The spinless Salpeter equation for a particle of mass 1 in the soft-core Coulomb potential

In the continuum in three dimensions (ħ = c = 1), H = √(p² + 1) + V(r), with V = −2/√(r² + 1). Bound the lowest level E for ℓ = 0, 1 and 3. Gaps are relative to the binding energy below 1.

Bounds are rounded outwards (lower ones down, upper ones up). Gaps and other percentages come from the printed numbers.

Two local substitutes for the root give lower bounds. One is Herbst's inequality, which in the sector ℓ is |p| ≥ C/r with C = 2Γ(ℓ/2 + 1)²/Γ(ℓ/2 + ½)². It's applied after √(p² + 1) ≥ s|p| + √(1 − s²) for any s in [0, 1]. The other uses that the square root is operator monotone: for any φ(r), 1 + p² ≥ M = 1 + φ′ + (2ℓ + 2)φ/r − φ², so H ≥ V + √M if M ≥ 0. From above, the root lies below each tangent (1 + p² + μ²)/(2μ), which gives a Schrödinger operator, and Ritz's method can take it exactly in momentum space. All bounds are proved in interval arithmetic. Brackets show the gap to the best bound on the other side.

For ℓ = 0, where the binding energy is about 0.863 (uncertified):
- With C = 2/π and s = 0.66, V + 0.66C/r ≥ −1.0399, with its minimum at r ≈ 0.74, and the mass adds about 0.7513, so E ≥ −0.289 (49%).
- φ = 1.345r e^(−0.5r) gives M = 1 + 4.035e^(−0.5r) − 0.6725r e^(−0.5r) − 1.809025r²e^(−r) and E ≥ 0.109 (3.3%), tightest at r ≈ 0.54 and 2.1.
- φ = 0.3r e^(−0.5r) + 0.911r/√(1 + r²) gives M = 1 + 2.733/√(1 + r²) + 0.9e^(−0.5r) − 0.15r e^(−0.5r) − 0.829921r²/(1 + r²) − 0.5466r²e^(−0.5r)/√(1 + r²) − 0.911r²/(1 + r²)^(3/2) − 0.09r²e^(−r) and E ≥ 0.121 (1.9%), tightest at r ≈ 0.51 and 2.7.
- The best φ solves a Klein–Gordon problem: a validated node count shows 1 + p² ≥ max(0.1283 − V, 0)², so E ≥ 0.1283 (1.1%).
- The nonrelativistic tangent μ = 1 adds 1 to the level of p²/2 + V, at most −0.77216, so E ≤ 0.2279 (12%).
- The tangent μ = 1.38 adds about 1.05232 to the level of p²/2.76 + V, at most −0.87880, so E ≤ 0.1736 (5.2%).
- The radial function e^(−1.1r) has ⟨V⟩ ≈ −1.27145 and ⟨p²⟩ = 1.21, so Jensen's inequality would put its kinetic term below 1.48661. Its momentum density, ∝ p²/(p² + 1.21)⁴, gives about 1.41756, so E ≤ 0.1462 (2.1%).
- Polynomials of 4, 6 and 8 terms times e^(−2r) give E ≤ 0.137916, 0.137388 and 0.137374 (1.1 s).
So 0.1283 ≤ E ≤ 0.137374, a gap of 1.1%. The last Ritz step gained 0.15% of that.

For ℓ = 1, where the binding energy is about 0.459 (uncertified):
- With C = π/2 and s = 0.73, V + 0.73C/r ≥ −0.345, with its minimum at r ≈ 1.5, and the mass adds about 0.6834, so E ≥ 0.338 (44%).
- φ = 1.21r e^(−0.5r) gives M = 1 + 6.05e^(−0.5r) − 0.605r e^(−0.5r) − 1.4641r²e^(−r) and E ≥ 0.500 (9.0%), tightest at r ≈ 0.54 and 2.7.
- φ = 0.4r e^(−0.5r) + 0.79r/(0.5 + r) gives M = 1 + 3.95/(0.5 + r) + 2e^(−0.5r) − 0.2r e^(−0.5r) − 0.79r/(0.5 + r)² − 0.6241r²/(0.5 + r)² − 0.632r²e^(−0.5r)/(0.5 + r) − 0.16r²e^(−r) and E ≥ 0.530 (2.5%), tightest at r ≈ 1.0 and 3.3.
- The best φ gives E ≥ 0.5378 (0.79%).
- The nonrelativistic tangent μ = 1 adds 1 to the level of p²/2 + V, at most −0.39003, so E ≤ 0.6100 (16%).
- The tangent μ = 1.36 adds about 1.04765 to the level of p²/2.72 + V, at most −0.48057, so E ≤ 0.5671 (6.4%).
- The radial function r e^(−r) has ⟨V⟩ ≈ −0.83768 and ⟨p²⟩ = 1, so Jensen's inequality would put its kinetic term below 1.41422. Its momentum density, ∝ p⁴/(p² + 1)⁶, gives about 1.37968, so E ≤ 0.5420 (0.92%).
- Polynomials of 4, 6 and 8 terms times r e^(−1.5r) give E ≤ 0.541532, 0.541412 and 0.541410 (1.4 s).
So 0.5378 ≤ E ≤ 0.541410, a gap of 0.79%. The last Ritz step gained under 0.1% of that.

For ℓ = 3, where the binding energy is about 0.134 (uncertified):
- With C = 9π/8 and s = 0.54, V + 0.54C/r ≥ −0.0108, with its minimum at r ≈ 5.6, and the mass adds about 0.8417, so E ≥ 0.830 (27%).
- φ = 15/(20 + r) gives M = 1 + 120/(r(20 + r)) − 240/(20 + r)² and E ≥ 0.8598 (4.5%), tightest at r ≈ 6.8.
- φ = 40.8/(20 + r) − 1.34e^(−0.05r) gives M = 1 − 10.72e^(−0.05r)/r + 0.067e^(−0.05r) − 1.7956e^(−0.1r) + 326.4/(r(20 + r)) + 109.344e^(−0.05r)/(20 + r) − 1705.44/(20 + r)² and E ≥ 0.86507 (0.56%), tightest at r ≈ 6.9 and 25.
- The best φ gives E ≥ 0.86563 (0.14%).
- The nonrelativistic tangent μ = 1 adds 1 to the level of p²/2 + V, at most −0.122277, so E ≤ 0.87773 (9.0%).
- The tangent μ = 1.14 adds about 1.008596 to the level of p²/2.28 + V, at most −0.138559, so E ≤ 0.87004 (3.3%).
- The radial function r³ e^(−0.58r) has ⟨V⟩ ≈ −0.285561 and ⟨p²⟩ = 0.3364, so Jensen's inequality would put its kinetic term below 1.156028. Its momentum density, ∝ p⁸/(p² + 0.3364)¹⁰, gives about 1.151656, so E ≤ 0.86610 (0.35%).
- Polynomials of 4, 6 and 8 terms times r³ e^(−0.8r) give E ≤ 0.8659153, 0.8658169 and 0.8658155 (1.3 s).
So 0.86563 ≤ E ≤ 0.8658155, a gap of 0.14%. The last Ritz step gained 0.75% of that.

The step from ℓ = 0 to ℓ = 1 is therefore between 0.400 and 0.414.